Ground state of a quantum graph with two independent loops and eight Dirichlet ends

The wires are AB, BC, BD, BE, CD, EF, FG, FH, GI, HJ, JK, JL, KM, LM, CO, DO, EO, GO, HO, KO, LO, MO of length 1. On each, the Hamiltonian is −d²/dx². At an end marked O, ψ = 0. At the vertices A to M, ψ is continuous and its outgoing slopes add up to zero. Bound the lowest level λ₁.

Bounds are rounded outwards (lower ones down, upper ones up), and the tabulated energies are rounded up. Gaps come from the printed bounds.

The total length is 22, and cutting AB or GI would isolate a part from O, so rearrangement onto an interval with one free end gives λ₁ ≥ π²/1936 ≥ 0.00509.

The torsion function w solves −w″ = 1. Its vertex values, named after the vertices, obey Σ(own − neighbour's)/ℓ = Σℓ/2, summed over a vertex's wires, of lengths ℓ:

2A − 2B = 1
−A + 4B − C − D − E = 2
−2B + 6C − 2D = 3
−2B − 2C + 6D = 3
−2B + 6E − 2F = 3
−2E + 6F − 2G − 2H = 3
−2F + 6G − 2I = 3
−2F + 6H − 2J = 3
−2G + 2I = 1
−2H + 6J − 2K − 2L = 3
−2J + 6K − 2M = 3
−2J + 6L − 2M = 3
−2K − 2L + 6M = 3

So (A, B, C, D, E, F, G, H, I, J, K, L, M) = (410, 356, 259, 259, 280, 322, 269, 255, 323, 281, 213, 213, 196)/108.

wire | ℓ | w, with x from the first end | maximum | ∫w | ∫w²
AB | 1 | 205/54 − x²/2 | 3.796 at A | 98/27 | 13.20
BC | 1 | 89/27 − 43x/108 − x²/2 | 89/27 at B | 2.9306 | 8.66
BD | 1 | 89/27 − 43x/108 − x²/2 | 89/27 at B | 2.9306 | 8.66
BE | 1 | 89/27 − 11x/54 − x²/2 | 89/27 at B | 109/36 | 9.21
CD | 1 | 259/108 + x/2 − x²/2 | 2.523 at x = 1/2 | 67/27 | 6.16
EF | 1 | 70/27 + 8x/9 − x²/2 | 2.988 at x = 8/9 | 2.8704 | 8.25
FG | 1 | 161/54 + x/108 − x²/2 | 2.982 at x = 1/108 | 2.8194 | 7.97
FH | 1 | 161/54 − 13x/108 − x²/2 | 2.981 at F | 2.7546 | 7.62
GI | 1 | 269/108 + x − x²/2 | 2.991 at I | 2.8241 | 8.00
HJ | 1 | 85/36 + 20x/27 − x²/2 | 2.635 at x = 20/27 | 2.5648 | 6.58
JK | 1 | 281/108 − 7x/54 − x²/2 | 2.602 at J | 64/27 | 5.65
JL | 1 | 281/108 − 7x/54 − x²/2 | 2.602 at J | 64/27 | 5.65
KM | 1 | 71/36 + 37x/108 − x²/2 | 2.031 at x = 37/108 | 1.9769 | 3.91
LM | 1 | 71/36 + 37x/108 − x²/2 | 2.031 at x = 37/108 | 1.9769 | 3.91
CO | 1 | 259/108 − 205x/108 − x²/2 | 2.398 at C | 1.2824 | 2.13
DO | 1 | 259/108 − 205x/108 − x²/2 | 2.398 at D | 1.2824 | 2.13
EO | 1 | 70/27 − 113x/54 − x²/2 | 70/27 at E | 1.3796 | 2.46
GO | 1 | 269/108 − 215x/108 − x²/2 | 2.491 at G | 1.3287 | 2.28
HO | 1 | 85/36 − 67x/36 − x²/2 | 85/36 at H | 1.2639 | 2.06
KO | 1 | 71/36 − 53x/36 − x²/2 | 71/36 at K | 1.0694 | 1.47
LO | 1 | 71/36 − 53x/36 − x²/2 | 71/36 at L | 1.0694 | 1.47
MO | 1 | 49/27 − 71x/54 − x²/2 | 49/27 at M | 0.9907 | 1.26

For a positive function, the least value of −w″/w is a lower bound (Barta), so λ₁ ≥ 1/max w ≥ 0.2634. As a trial state, w gives λ₁ ≤ ∫w/∫w² ≈ 47.194/118.69, at most 0.3977.

A bound on λ₂ comes from the trace of the Green function. Between vertices it is the inverse R of the conductance matrix, and 648R has the lower triangle

A: 1052
B: 404 404
C: 202 202 344
D: 202 202 182 344
E: 160 160 80 80 320
F: 76 76 38 38 152 380
G: 38 38 19 19 76 190 419
H: 30 30 15 15 60 150 75 315
I: 38 38 19 19 76 190 419 75 1067
J: 14 14 7 7 28 70 35 147 35 371
K: 6 6 3 3 12 30 15 63 15 159 315
L: 6 6 3 3 12 30 15 63 15 159 99 315
M: 4 4 2 2 8 20 10 42 10 106 138 138 308

Setting ψ = 0 at all vertices lowers no level, and reduces Σ1/λₙ by T = Σℓ(Rᵤᵤ + Rᵤᵥ + Rᵥᵥ)/3 = (1860 + 950 + 950 + 884 + 870 + 852 + 989 + 845 + 1905 + 833 + 845 + 845 + 761 + 761 + 344 + 344 + 320 + 419 + 315 + 315 + 315 + 308)/1944 = 935/108. It leaves the lowest levels π² and π². So 1/λ₁ ≤ T + 1/π², or λ₁ ≥ 0.1141, and 1/λ₂ ≤ T + 2/π² − 1/0.3977, or λ₂ ≥ 0.157. That fails to clear 0.3977.

Grounding one more vertex (ψ = 0 there) gives a lowest level of at most λ₂. The new torsion function peaks at 2.854 for A, 2.681 for B, 2.858 for C, 2.858 for D, 5/2 for E, 16/5 for F, 3.570 for G, 25/7 for H, 3.690 for I, 3.698 for J, 3.759 for K, 3.759 for L and 83/22 for M. With E grounded it has A = 5/2, B = 2, C = 7/4, D = 7/4, F = 7/4, G = 15/8, H = 15/8, I = 19/8, J = 19/8, K = 15/8, L = 15/8, M = 7/4 and peaks at A, so Barta gives λ₂ ≥ 0.400.

With more digits, the energy of w is 47.19444/118.6939 ≈ 0.397615, and its variance is 22/118.6939 − 0.397615² ≈ 0.02725. Temple's bound is 0.397615 − 0.02725/(0.4 − 0.397615), which leaves nothing. Each further step solves −v″ = w and replaces w by v. The table gives its energy and variance, and Temple's bound both with λ₂ ≥ 0.4 and with λ₂ ≥ 0.533, which an exact count of levels proves.

step | upper | variance | lower, with 0.4 | with 0.533 | smaller gap/upper | time so far
1 | 0.39762 | 0.02725 | no bound | 0.1963 | 51% | <1 ms
2 | 0.38458 | 0.001648 | 0.2777 | 0.3734 | 2.9% | 3 ms
3 | 0.3800 | 0.000705 | 0.3447 | 0.3753 | 1.2% | 5 ms
4 | 0.37783 | 0.000332 | 0.3628 | 0.3756 | 0.59% | 8 ms

With the bound on λ₂ at 1.41 times the last energy, this converges slowly. On a wire of length ℓ, a solution of energy k² is fixed by its end values, which allows an exact count. The number of levels below k² is Σ⌊kℓ/π⌋ plus the number of negative Gaussian pivots of the vertex matrix with diagonal Σ cot kℓ and off-diagonals −1/sin kℓ.

Here every kℓ is below π, so only the pivots count.

k | pivots, A to M | count
0.613 | 1.42, 3.56, 3.42, 1.46, 1.68, 2.47, 3.04, 2.55, 0.237, 2.13, 2.84, 2.13, 0.017 | 0
0.6131 | 1.42, 3.56, 3.42, 1.46, 1.68, 2.47, 3.04, 2.55, 0.236, 2.11, 2.83, 2.11, −0.036 | 1

The count alone gives 0.37576 ≤ λ₁ ≤ 0.37590.